14 free fermions in a polyomino of 16 squares

· A B C · ·
· D E F · ·
· · G H I J
K L M N O ·
· · P · · ·

A to P are unit squares. Spinless fermions fill the lowest 14 levels λₙ of the continuum −∇² in their union, which has hard walls. Bound each level and the total energy. Which particle numbers close a shell?

Bounds, including those on the gaps between levels, are rounded outwards (lower ones down, upper ones up). Gaps and percentages come from the printed bounds.

With area 16, the Li–Yau bound on the sum is 2π×14²/16 ≥ 76.96. Cutting the region into rectangles, and freeing each side that isn't entirely wall, lowers every level. A rectangle's levels are π² times the sum of (half-waves/length)² along x and y:

piece | size | hard on | levels/π²
ABCDEF | 3×2 | left, right, top | (1/3)² + (1/4)² = 25/144; (2/3)² + (1/4)² = 73/144; (1/3)² + (3/4)² = 97/144; (2/3)² + (3/4)² = 145/144; 1 + (1/4)² = 17/16; too high: 1 + (3/4)² = 25/16
GHMN | 2×2 | no side | 0 + 0 = 0; 0 + (1/2)² = 1/4; (1/2)² + 0 = 1/4; (1/2)² + (1/2)² = 1/2; 0 + 1 = 1; 1 + 0 = 1; too high: (1/2)² + 1 = 5/4
IO | 1×2 | bottom, top | 0 + (1/2)² = 1/4; 0 + 1 = 1; too high: 1 + (1/2)² = 5/4
J | 1×1 | right, bottom, top | too high: (1/2)² + 1 = 5/4
KL | 2×1 | left, bottom, top | (1/4)² + 1 = 17/16; too high: (3/4)² + 1 = 25/16
P | 1×1 | left, right, bottom | too high: 1 + (1/2)² = 5/4

Hard partitions raise every level:

piece | size | levels/π²
ABCDEF, GHIMNO | 3×2 | (1/3)² + (1/2)² = 13/36; (2/3)² + (1/2)² = 25/36; (1/3)² + 1 = 10/9; 1 + (1/2)² = 5/4; (2/3)² + 1 = 13/9; 1 + 1 = 2; too high: (4/3)² + (1/2)² = 73/36
J, P | 1×1 | 1 + 1 = 2; too high: 1 + 2² = 5
KL | 2×1 | (1/2)² + 1 = 5/4; 1 + 1 = 2; too high: (3/2)² + 1 = 13/4

Crouzeix–Raviart levels μₙ on triangles of diameter at most h give 1/λₙ ≤ 1/μₙ + (0.1893h)² (Liu). This proves λ₁₆ ≥ 17.6, which lets the Lehmann–Goerisch method turn 15 piecewise polynomial Ritz functions into lower bounds. Level by level, there are four lower bounds and two upper ones:

n | ≥ cut | ≥ enclosing 6×5 box | ≥ Liu | ≥ Lehmann | ≤ Ritz | ≤ partitioned
1 | 0 | 0.66 | 2.20 | 2.22317 | 2.22319 | 3.57
2 | 1.71 | 1.49 | 3.34 | 3.37165 | 3.37167 | 3.57
3 | 2.46 | 1.85 | 5.57 | 5.64180 | 5.64183 | 6.86
4 | 2.46 | 2.67 | 5.93 | 5.99784 | 5.99787 | 6.86
5 | 2.46 | 2.86 | 7.17 | 7.25436 | 7.25439 | 10.97
6 | 4.93 | 3.82 | 9.13 | 9.26461 | 9.26468 | 10.97
7 | 5.00 | 4.04 | 10.02 | 10.15676 | 10.15683 | 12.34
8 | 6.64 | 4.64 | 10.71 | 10.84751 | 10.84758 | 12.34
9 | 9.86 | 4.78 | 11.67 | 11.81036 | 11.81044 | 12.34
10 | 9.86 | 5.96 | 12.31 | 12.47315 | 12.47325 | 14.26
11 | 9.86 | 6.02 | 12.76 | 12.91844 | 12.91852 | 14.26
12 | 9.93 | 6.59 | 13.42 | 13.62489 | 13.62503 | 19.74
13 | 10.48 | 7.24 | 14.70 | 14.96691 | 14.96722 | 19.74
14 | 10.48 | 7.41 | 16.07 | 16.33763 | 16.33818 | 19.74

Below, bracketing sums the cut and partitioned columns, and the finer Liu row and the last row sum theirs. The other rows are separate runs. Rows with a polynomial degree use Lehmann–Goerisch and Ritz, on meshes that are plain or graded towards the re-entrant corners. Liu's totals are compared with the last upper bound.

method | size | total ≥ | total ≤ | gap/upper | time
bracketing | 6 and 5 pieces | 86 | 168 | 49% | –
Liu, h = 0.50 | 360 edges | 115.4 | – | 16% | 40 ms
Liu, h = 0.13 | 6048 edges | 135.0 | – | 1.4% | 0.6 s
degree 2 | 105 functions | no bound, as Ritz value 15 is 18.12 | 143.3 | – | 5 ms
degree 3 | 253 functions | 133.1 | 137.7 | 3.3% | 20 ms
degree 3, graded | 865 functions | 136.0 | 137.1 | 0.80% | 40 ms
degree 5, graded | 4221 functions | 136.8890 | 136.8907 | 0.0012% | 0.3 s

With λ₁₅ ≥ 16.73542, the lower bounds' mean spacing is 1.04. The widest proved gaps follow two particles (at least 2.27, or 2.2 spacings), five particles (at least 2.01, or 1.9 spacings) and 13 particles (at least 1.37, or 1.3 spacings). Even the narrowest, after three particles, is at least 0.35, so all 14 levels are simple.